A two-dimensional donor at the focus of a hard ellipse

Let r₁ and r₂ be the distances from z = −1 and z = 1 on the axis. An electron is kept to r₁ + r₂ < 10, with ψ = 0 on the boundary and H = −½∇² − 1/r₂, in effective atomic units. Enclose E, the lowest level that is odd in y, in the continuum (y, z) plane.

Bounds are rounded outwards (lower ones down, upper ones up), as are the least and greatest ratios before they are added. Gaps come from the printed numbers.

Removing the wall gives E ≥ −2/9. The disc of radius 4 about the nucleus fits inside, so a local-energy bound in it gives E ≤ −0.1100. The disc of radius 6 contains the cavity, so a local-energy bound in it gives E ≥ −0.2039.

With ξ, η = (r₁ ± r₂)/2 and ψ = y f(ξ)g(η), 2r₁r₂(H − ε)ψ/ψ = α(ξ) + β(η), where
  αf = (1 − ξ²)f″ − 3ξf′ − (2εξ² + 2ξ)f,
  βg = (η² − 1)g″ + 3ηg′ + (2εη² − 2η)g.
For positive f and g that vanish at the wall, min α + min β ≥ 0 proves E ≥ ε, and max α + max β ≤ 0 proves E ≤ ε, since (H − ε)ψ/ψ then has one sign (Barta). Put ξ = 1 + 4t in f and η = 1 − 2t in g, with derivatives in t from now on. When a quotient's numerator and denominator are expanded in t^j(1 − t)^(n − j), it is a weighted mean of the ratios of their coefficients.

At ε = −0.22:
  αf = −(½t + t²)f″ − (0.75 + 3t)f′ − (1.56 + 4.48t − 7.04t²)f, and a finite α needs f″(1) = −(5/2)f′(1),
  f = (1 − t)(21 − 38t + 32t² − 13t³ + 2t⁴) = 21 − 59t + 70t² − 45t³ + 15t⁴ − 2t⁵,
  α = (11.49 + 11.45t − 9.34t² − 128.1t³ + 210.4t⁴ − 100.48t⁵ + 14.08t⁶)/(21 − 38t + 32t² − 13t³ + 2t⁴),
  with ratios 11.49/21 ≈ 0.5471, 80.39/88 ≈ 0.9135, 220.26/157 ≈ 1.4029, 178.84/155 ≈ 1.1538, 56.91/90 ≈ 0.6323, 24.85/29 ≈ 0.8569, 9.5/4 ≈ 2.3750.
  βg = −(t − t²)g″ − (1.5 − 3t)g′ − (2.44 − 5.76t + 1.76t²)g,
  g = 11 − 14t + 8t² − 2t³,
  β = (−5.84 + 15.52t − 34.52t² + 45.6t³ − 25.6t⁴ + 3.52t⁵)/(11 − 14t + 8t² − 2t³),
  with ratios −5.84/11 ≈ −0.5309, −13.68/41 ≈ −0.3337, −30.84/62 ≈ −0.4974, −23.24/48 ≈ −0.4842, −5.08/19 ≈ −0.2674, −1.32/3 ≈ −0.4400.
Since 0.547 − 0.531 > 0, E ≥ −0.22.

At ε = −0.12:
  αf = −(½t + t²)f″ − (0.75 + 3t)f′ − (1.76 + 6.08t − 3.84t²)f,
  f = (1 − t)(16 − 22t + 13t² − 3t³) = 16 − 38t + 35t² − 16t³ + 3t⁴,
  α = (0.34 − 3.56t + 31.32t² − 86.24t³ + 68.16t⁴ − 11.52t⁵)/(16 − 22t + 13t² − 3t³),
  with ratios 0.34/16 ≈ 0.0213, −1.86/58 ≈ −0.0321, 20.48/85 ≈ 0.2409, −10.24/64 ≈ −0.1600, −22.9/25 ≈ −0.9160, −1.5/4 ≈ −0.3750.
  βg = −(t − t²)g″ − (1.5 − 3t)g′ − (2.24 − 4.96t + 0.96t²)g,
  g = 8 − 10t + 5t² − t³,
  β = (−2.92 + 7.08t − 17.98t² + 21.64t³ − 9.76t⁴ + 0.96t⁵)/(8 − 10t + 5t² − t³),
  with ratios −2.92/8 ≈ −0.3650, −7.52/30 ≈ −0.2507, −18.86/45 ≈ −0.4191, −19.02/34 ≈ −0.5594, −6.7/13 ≈ −0.5154, −0.98/2 ≈ −0.4900.
Since 0.241 − 0.250 < 0, E ≤ −0.12.

Polynomials fitted to flatten α and β do better, and are checked exactly. Numerical solutions guide the fits and each ε. The ranges are taken at ε ≈ E, and gaps are relative to the free level's binding 2/9. Degrees 2 and 3 gave no enclosure.
degree | range of α | range of β | lower | upper | relative gap | seconds
4 | 0.41 | 0.0034 | −0.236 | −0.141 | 0.43 | 0.3
6 | 0.010 | 1.3e-5 | −0.1678 | −0.1662 | 0.0072 | 0.2
8 | 8.8e-5 | 2.5e-8 | −0.166831 | −0.166819 | 5.4e-5 | 0.2
11 | 2.7e-8 | 8.1e-13 | −0.1668245841 | −0.1668245806 | 1.6e-8 | 0.2
α and β approach the separation constants 0.4113 and −0.4113 (uncertified).

Scaling the wall and both foci together:
focus's z | lower | upper
0.7 | −0.01553 | −0.01552
0.9 | −0.13771 | −0.13770
1 | −0.16683 | −0.16682
1.4 | −0.21142 | −0.21141